Weighted clusters for the SU(3) Heisenberg model on the doubly decorated tungsten carbide net, J = (1, 1)

SU(3) spins, each with three colours, sit on the infinite tungsten carbide net with two extra sites in a row on every bond. Its 3D cell has 14 sites (A1, A2, B1 to B12), and B7(0,−1,−1) is B7 shifted by (0,−1,−1) cells. Each cell's 18 bonds form two symmetry classes:
class 1, J₁ = 1: A1–B1, A1–B2, A1–B4, A1–B5, A1–B8, A1–B12, A2–B3, A2–B6, A2–B7(0,−1,−1), A2–B9, A2–B10, A2–B11 (making six-arm stars)
class 2, J₂ = 1: B1–B7, B2–B3, B4–B11(0,0,1), B5–B6(−1,0,0), B8–B10(−1,0,1), B9–B12(0,−1,0) (making dimers)
H = Σ J Pᵢⱼ counts each bond once. Pᵢⱼ swaps two sites' colours. Bound the ground-state energy per site, e.

Bounds are rounded outwards (lower ones down, upper ones up). Gaps and percentages come from the printed numbers.

Let p₁, p₂ be the means of ⟨P⟩ over each class. Then e = (6/7)p₁ + (3/7)p₂. The contents of Young diagrams with at most three rows show p₂ ≥ −1 on a bond and 6p₁ ≥ −2 on a six-arm star (A1, B1, B2, B4, B5, B8, B12). Multiplying by 3/7 and 1/7 and summing gives e ≥ −0.7143.

Any state bounds e from above. These repeat a unit along the given cell vectors, perhaps with commuting or disjoint gates on top, so that interval arithmetic can evaluate them on the infinite lattice.
optimized unit | repeated by | e ≤
14 unentangled spins | (1,0,0) (0,1,0) (0,0,1) | 10⁻⁶
one 10-site and two 9-site clusters | (1,1,−1) (1,0,0) (0,1,1) | −0.5081
one 8-site and one 6-site cluster joined by two 3-site and one 2-site gate | (1,0,0) (0,1,0) (0,0,1) | −0.6045

For Anderson's cluster bound, spread one cell's total couplings, 12 for p₁ and 6 for p₂, over the matching terms in a cluster, to make an operator W. Averaged over its symmetry copies, ⟨W⟩ = 14e in the ground state, so e ≥ λ/14 for its lowest eigenvalue λ. The weights can be tuned, and other terms added with weights that cancel over equivalent places, since neither changes that average. These are five of 33 clusters tried with tuned weights, each the best trade-off of bound and simplicity in its size range, except III, picked as a weaker contrast:
I, B1 with its two neighbours and two further sites: B1, B7, A1, B4, B8
II, A1 with five of its six neighbours and one further site: A1, B1, B2, B5, B4, B8, B7
III, B1 with its two neighbours and four further sites: B1, B7, A1, B4, B8, B11(0,0,1), B10(−1,0,1)
IV, A1 with its six neighbours and two further sites: A1, B1, B12, B2, B5, B9(0,1,0), B4, B8, B7
V, A1 with its six neighbours and four further sites: A1, B1, B12, B2, B5, B9(0,1,0), B4, B8, B7, B3, B6(−1,0,0)

The table has certified lower bounds on e, with the number of free weights in brackets. The gap is from a row's best bound to the best trial state's energy, relative to 1.0331, that state's depth below the infinite-temperature energy 3/7.
cluster | sites | bonds by class | equal weights | tuned weights | added pair terms | added three-site terms | gap | seconds
I | 5 | 3+1 | −0.9659 | −0.8973 (1) | −0.8797 (2) | −0.8794 (3) | 27% | 0.1
II | 7 | 5+1 | −0.7564 | −0.7360 (2) | −0.7360 (5) | −0.7342 (11) | 13% | 0.3
III | 7 | 3+3 | −0.8428 | none free | none free | none free | 23% | <0.1
IV | 9 | 6+2 | −0.6973 | −0.6815 (1) | −0.6765 (4) | −0.6755 (10) | 6.9% | 0.6
V | 11 | 6+4 | −0.6864 | −0.6725 (5) | −0.6691 (22) | not run | 6.3% | 9
On V, tuned weights close 17% of the gap from −0.6864 and added pair terms 4.2%.

Number the sites of V from 1 to 11. Each row's terms share its weight evenly.
for | terms | equal weight | mean in a ground state of that W | tuned weight
p₁ | 1–2 | 2 | −0.196 | 2.3
p₁ | 1–3 | 2 | −0.196 | 2.2
p₁ | 1–4, 1–5 | 4 | −0.196 | 4.5
p₁ | 1–7, 1–8 | 4 | −0.572 | 3
p₂ | 2–9 | 1.5 | −0.959 | 1.5
p₂ | 3–6 | 1.5 | −0.959 | 1.5
p₂ | 4–10, 5–11 | 3 | −0.959 | 3
Equal weights let p₁ be −0.572 on 1–7 but −0.196 on the equivalent 1–3. Tuning gives these two terms the weights 1.5 and 2.2, and both means become −0.314 in a mixture of the tuned W's lowest states. For the Young diagrams [5,5,1], [6,4,1], [5,4,2], [6,3,2], [4,4,3], W's lowest levels are −9.4147, −9.3841, −8.9158, −8.8260, −8.5844, and no other sector goes below the least of them. With these rounded weights, interval Cholesky factorization proves W ≥ −9.4148, so e ≥ −0.6725.

That optimum still tells apart operators that the lattice makes equivalent. Added terms equalize the set below, the best of up to four tried, using three of the 17 further free weights.
added terms | mean beforehand | weight
P on 2–7, 2–8 | 0.498 | −0.047
P on 3–4, 3–5 | 0.457 | 0.074
P on 4–5 | 0.457 | 0.037
P on 7–8 | −1.000 | −0.064
The seven earlier weights are now 2.143, 2.127, 4.255, 3.475, 1.447, 1.518, 3.035. With this rounding, W ≥ −9.3682, so e ≥ −0.6692, a gain of 0.0033. The table's −0.6691 comes from a separate certificate, with all 22 free weights tuned to seven decimals.

The best lower bound is the table's entry for V with added pair terms, whose certificate isn't printed. So −0.6691 ≤ e ≤ −0.6045, which is 0.6045 to 0.6691 below the unentangled state's 0.
uncertified mean | optimum of cluster V | best trial state | difference × coefficient in e
p₁ | −0.3106 | −0.2378 | 0.0624
p₂ | −0.9398 | −0.9351 | 0.0020
The last column adds up to 0.0644, which differs from cluster V's gap of 0.0646 owing to rounding.

Retuning cluster IV, without added terms, at other values of J₂ gives these bounds, beside its uncertified means:
J₂ | e ≥ | p₁ | p₂
0.25 | −0.3794 | −0.33 | −0.91
0.5 | −0.4784 | −0.32 | −0.93
0.75 | −0.5793 | −0.32 | −0.95
1.25 | −0.7847 | −0.31 | −0.97
1.5 | −0.8885 | −0.31 | −0.97
2 | −1.0978 | −0.30 | −0.98
Used as a trial state at another J₂, the original ground state has energy e + ((3/7)p₂)(J₂ − 1), which can't be below that row's bound. Since e ≤ −0.6045, J₂ = 0.25 gives p₂ ≤ (−0.3794 + 0.6045)/(−9/28) ≤ −0.700.